Order of two Bloch levels at T in an orthorhombic lattice with space group Pmma

A particle in the infinite continuum has H = −∇² + V, with

V = C₁ − 0.5 C₂ + 0.8 C₃
C₁ = sin x sin z
C₂ = cos y cos z
C₃ = sin x cos y sin z

The coordinates are the phases bᵢ·r of the cell's reciprocal basis, so ∇² = ∂x² + 1.5∂y² + 2∂z², with energies in units of ħ²b₁²/2m. Reciprocal vectors G = (h, j, l) have integer entries, and |G|² = h² + 1.5j² + 2l².

At Bloch vector k = (0, 1/2, 1/2), sector A is even under (x, y, z) → (−x + π, y, z), (x, −y, z) and (−x, −y, −z). Sector B is even under (−x + π, y, z) and (−x, y, −z), and odd under (x, −y, z). Bound their lowest levels, E_A and E_B, and Δ = E_B − E_A.

Bounds are rounded outwards (lower ones down, upper ones up), and each term in a sum's upper bound is rounded up. Percentages and bounds on Δ come from the printed numbers.

Term by term V ≥ −(1×1 + 0.5×1 + 0.8×1) = −2.3, and subdividing the cell proves V ≥ v = −1.87.

Sector A has symmetrized waves of kinetic energy 0.875, 1.875, 3.875, …, of which eight are needed.

function | kinetic energy t | mean square
f₁ = cos(y/2) cos(z/2) | 0.875 | 1/4
f₂ = sin x cos(y/2) sin(z/2) | 1.875 | 1/8
f₃ = cos(3y/2) cos(z/2) | 3.875 | 1/4
f₄ = sin x cos(3y/2) sin(z/2) | 4.875 | 1/8
f₅ = cos(y/2) cos(3z/2) | 4.875 | 1/4
f₆ = sin x cos(y/2) sin(3z/2) | 5.875 | 1/8
f₇ = cos(3y/2) cos(3z/2) | 7.875 | 1/4
f₈ = sin x cos(3y/2) sin(3z/2) | 8.875 | 1/8

C₁f₁ = (1/2) f₂ + (1/2) f₆
C₂f₁ = (1/4) f₁ + (1/4) f₃ + (1/4) f₅ + (1/4) f₇
C₃f₁ = (1/4) f₂ + (1/4) f₄ + (1/4) f₆ + (1/4) f₈
Vf₁ = −0.125 f₁ + 0.7 f₂ − 0.125 f₃ + 0.2 f₄ − 0.125 f₅ + 0.7 f₆ − 0.125 f₇ + 0.2 f₈

So f₁ has energy θ = 0.875 − 0.125 = 0.75, and squared couplings (after normalization) w₂ = 0.7²/2 = 0.245, w₃ = 0.125² = 0.015625, w₄ = 0.2²/2 = 0.02, w₅ = 0.125² = 0.015625, w₆ = 0.7²/2 = 0.245, w₇ = 0.125² = 0.015625 and w₈ = 0.2²/2 = 0.02. Orthogonal to f₁, H ≥ t + v ≥ 1.875 − 1.87 = 0.005. By the Schur complement, any E below 0.005 with Σ w/(t + v − E) ≤ θ − E is a lower bound. At E = −0.26 the sum is 0.245/0.265 + 0.015625/2.265 + 0.035625/3.265 + 0.245/4.265 + 0.015625/6.265 + 0.02/7.265 ≤ 0.925 + 0.007 + 0.011 + 0.058 + 0.003 + 0.003 = 1.007, and θ − E = 1.01, so E_A ≥ −0.26. Temple's inequality gives nothing from f₁, since 0.005, the bound on the sector's second level, doesn't exceed θ. V averages 0.125 in f₂, so f₁ + u f₂ has energy (0.75 + 0.7 u + u²)/(1 + 0.5 u²), and u = −0.49 gives E_A ≤ 0.58.

Sector B starts at t = 0.875, 1.875, 3.875, …, of which eight are needed.

function | t | mean square
g₁ = sin(y/2) cos(z/2) | 0.875 | 1/4
g₂ = sin x sin(y/2) sin(z/2) | 1.875 | 1/8
g₃ = sin(3y/2) cos(z/2) | 3.875 | 1/4
g₄ = sin x sin(3y/2) sin(z/2) | 4.875 | 1/8
g₅ = sin(y/2) cos(3z/2) | 4.875 | 1/4
g₆ = sin x sin(y/2) sin(3z/2) | 5.875 | 1/8
g₇ = sin(3y/2) cos(3z/2) | 7.875 | 1/4
g₈ = sin x sin(3y/2) sin(3z/2) | 8.875 | 1/8

C₁g₁ = (1/2) g₂ + (1/2) g₆
C₂g₁ = −(1/4) g₁ + (1/4) g₃ − (1/4) g₅ + (1/4) g₇
C₃g₁ = −(1/4) g₂ + (1/4) g₄ − (1/4) g₆ + (1/4) g₈
Vg₁ = 0.125 g₁ + 0.3 g₂ − 0.125 g₃ + 0.2 g₄ + 0.125 g₅ + 0.3 g₆ − 0.125 g₇ + 0.2 g₈

Here θ = 0.875 + 0.125 = 1, and w₂ = 0.3²/2 = 0.045, w₃ = 0.125² = 0.015625, w₄ = 0.2²/2 = 0.02, w₅ = 0.125² = 0.015625, w₆ = 0.3²/2 = 0.045, w₇ = 0.125² = 0.015625 and w₈ = 0.2²/2 = 0.02. E must stay below 1.875 − 1.87 = 0.005. At E = −0.04 the sum is 0.045/0.045 + 0.015625/2.045 + 0.035625/3.045 + 0.045/4.045 + 0.015625/6.045 + 0.02/7.045 ≤ 1.000 + 0.008 + 0.012 + 0.012 + 0.003 + 0.003 = 1.038, and θ − E = 1.04, so E_B ≥ −0.04. Temple fails, as 0.005 ≤ θ. V averages −0.125 in g₂, so g₁ + u g₂ has energy (1 + 0.3 u + 0.875 u²)/(1 + 0.5 u²), and u = −0.37 gives E_B ≤ 0.95.

So far −0.62 ≤ Δ ≤ 1.21, which leaves the order open. Now let P project on a sector's n functions of least kinetic energy, listed above or not. Ritz's upper bound ignores the rest. Schur's lower bound keeps the couplings to them, but lowers V to −1.87 among them. Aronszajn's lowers W = V + 1.87 ≥ 0 to WP(PWP)⁻¹PW, and also bounds the second level, which Temple's inequality needs.

sector | n | Ritz (upper) | Schur | Aronszajn | Temple | (upper − best lower)/splitting | time
A | 1 | 0.75 | −0.26 | −0.14 | −2.73 | 218% | 4 ms
A | 3 | 0.570 | 0.474 | 0.481 | 0.297 | 22% | 4 ms
A | 7 | 0.5107 | 0.5007 | 0.5010 | 0.4672 | 2.4% | 4 ms
A | 17 | 0.50298 | 0.50275 | 0.50276 | 0.50091 | 0.054% | 5 ms
A | 40 | 0.5027819 | 0.5027805 | 0.5027805 | 0.5027612 | 0.00034% | 7 ms
B | 1 | 1.00 | −0.04 | −0.02 | no bound | 250% | 6 ms
B | 3 | 0.936 | 0.896 | 0.897 | 0.779 | 9.6% | 5 ms
B | 7 | 0.9170 | 0.9091 | 0.9092 | 0.8619 | 1.9% | 5 ms
B | 17 | 0.910970 | 0.910895 | 0.910896 | 0.909839 | 0.018% | 6 ms
B | 40 | 0.91090418 | 0.91090362 | 0.91090363 | 0.91088929 | 0.00013% | 9 ms

Hence 0.40812173 ≤ Δ ≤ 0.40812368, and A is lower. Among all the levels at this k (uncertified), E_A is band 1 and E_B is band 4.

First-order perturbation theory gives Δ = 0.25. Second order gives 0.75 − 0.245/1 − 0.015625/3 − 0.035625/4 − 0.245/5 − 0.015625/7 − 0.02/8 ≈ 0.4372 for A, which is provably too low, by about 16% of |Δ|. For B it gives 1 − 0.045/1 − 0.015625/3 − 0.035625/4 − 0.045/5 − 0.015625/7 − 0.02/8 ≈ 0.9272, which is provably too high, by about 4.0% of |Δ|.

Against E_B ≈ 0.91090, at n = 7 the Ritz value, 0.91692, is 0.00602 too high and the Schur bound, 0.90915, is 0.00175 too low. The omitted part of the state has mean kinetic energy 8.8 and mean potential −0.2 (uncertified), where the bound assumes −1.87. Giving every omitted function the least of their kinetic energies, 7.875, makes the Schur bound 0.90774, which multiplies its error by 1.8. Using the floor −2.3 instead makes the Schur bound 0.90854, which multiplies its error by 1.3.